Entropy of a five-colour vertex model on the square lattice

Each edge of the infinite square lattice has one of the colours a, b, c, d, e. Counting the distinct colours on its four edges, a vertex has Boltzmann weight 1 with one colour, two colours or three colours; and is otherwise forbidden. Bound κ = lim Z^(1/N), where Z sums these weights on a rectangle of N vertices, with the outgoing edges free. The entropy per vertex is ln κ.

Bounds are rounded outwards (lower ones down, upper ones up). Gaps and percentages come from the printed numbers.

Let λₙ and μₙ be the growth factors of Z per row on an open strip and on a cylinder, with rows of n vertices. Building Z column by column instead uses a matrix S that is symmetric, because the weights are mirror symmetric. Rayleigh's principle for S, with half of a strip as trial vector, gives κ^(n−m) ≥ λₙ/λₘ for even m < n, and tr Sⁿ gives κⁿ ≤ μₙ for even n (Calkin–Wilf).

Each growth factor is the top eigenvalue of a transfer matrix T, in which a row stands for the n edges that lead to the next. Rows equivalent under spatial symmetry or any permutation of the states form one class. Entry (i, j) sums the weights of all rows of class j that can follow one of class i. Rows that are forbidden, or that nothing can follow, are left out.

With no vertices a row is one free edge, so λ₀ = 5.
Strip of 1, on a alone: λ₁ = 101.
Strip of 2, on aa, ab: T = [433 1636; 409 1624], so λ₂ = (2057 + √4094977)/2 ≈ 2040.3.
Cylinder of 2, joined both ways round, on aa, ab: T = [101 332; 83 326], so μ₂ = (427 + √160849)/2 ≈ 414.03.
Strip of 3, on aaa, aab, aba, abc: T = [1853 13960 6740 19788; 1745 13612 6584 19716; 1685 13168 6644 19476; 1649 13144 6492 19616] maps (59, 58, 57, 57) to (2431103, 2391551, 2351999, 2347799), so 2347799/57 ≤ λ₃ ≤ 2351999/57. Numerically, λ₃ ≈ 41216.
Cylinder of 3, on aaa, aab, abc: T = [385 4260 3948; 355 4062 3912; 329 3912 3900] maps (38, 37, 36) to (314378, 304616, 297646), so 304616/37 ≤ μ₃ ≤ 314378/38. Numerically, μ₃ ≈ 8251.0.

Each eigenvalue lies between a Rayleigh quotient and the largest ratio (Tv)ᵢ/vᵢ of a positive vector (Collatz–Wielandt), and what follows uses those enclosures unrounded, or the exact values. The table takes the best m, and gives the least gap so far in ln κ over the entropy, Δ ≈ 3.01 per vertex. The times at n = 3 and 5 include finding μₙ.
n | m | κ ≥ | κ ≤ | gap/Δ | time
1 | 0 | 20.2000 | – | – | <0.01 s
2 | 0 | 20.2005 | 20.3478 | 0.24% | <0.01 s
3 | 2 | 20.2010 | – | 0.24% | 0.01 s
4 | 2 | 20.20102 | 20.20130 | 0.00046% | 0.05 s
5 | 4 | 20.20102 | – | 0.00046% | 0.4 s
6 | 4 | 20.20102267 | 20.20102339 | 1.2×10⁻⁶% | 2 s
7 | 6 | 20.20102267 | – | 1.2×10⁻⁶% | 2 s
8 | 6 | 20.2010226786 | 20.2010226808 | 3.6×10⁻⁹% | 82 s

Altogether 3.00573323077 ≤ ln κ ≤ 3.00573323089. Averaging each vertex weight independently, like Pauling, gives κ ≈ 25 × 505/625 = 20.200, whose logarithm lies 0.0017% of Δ below the lower bound.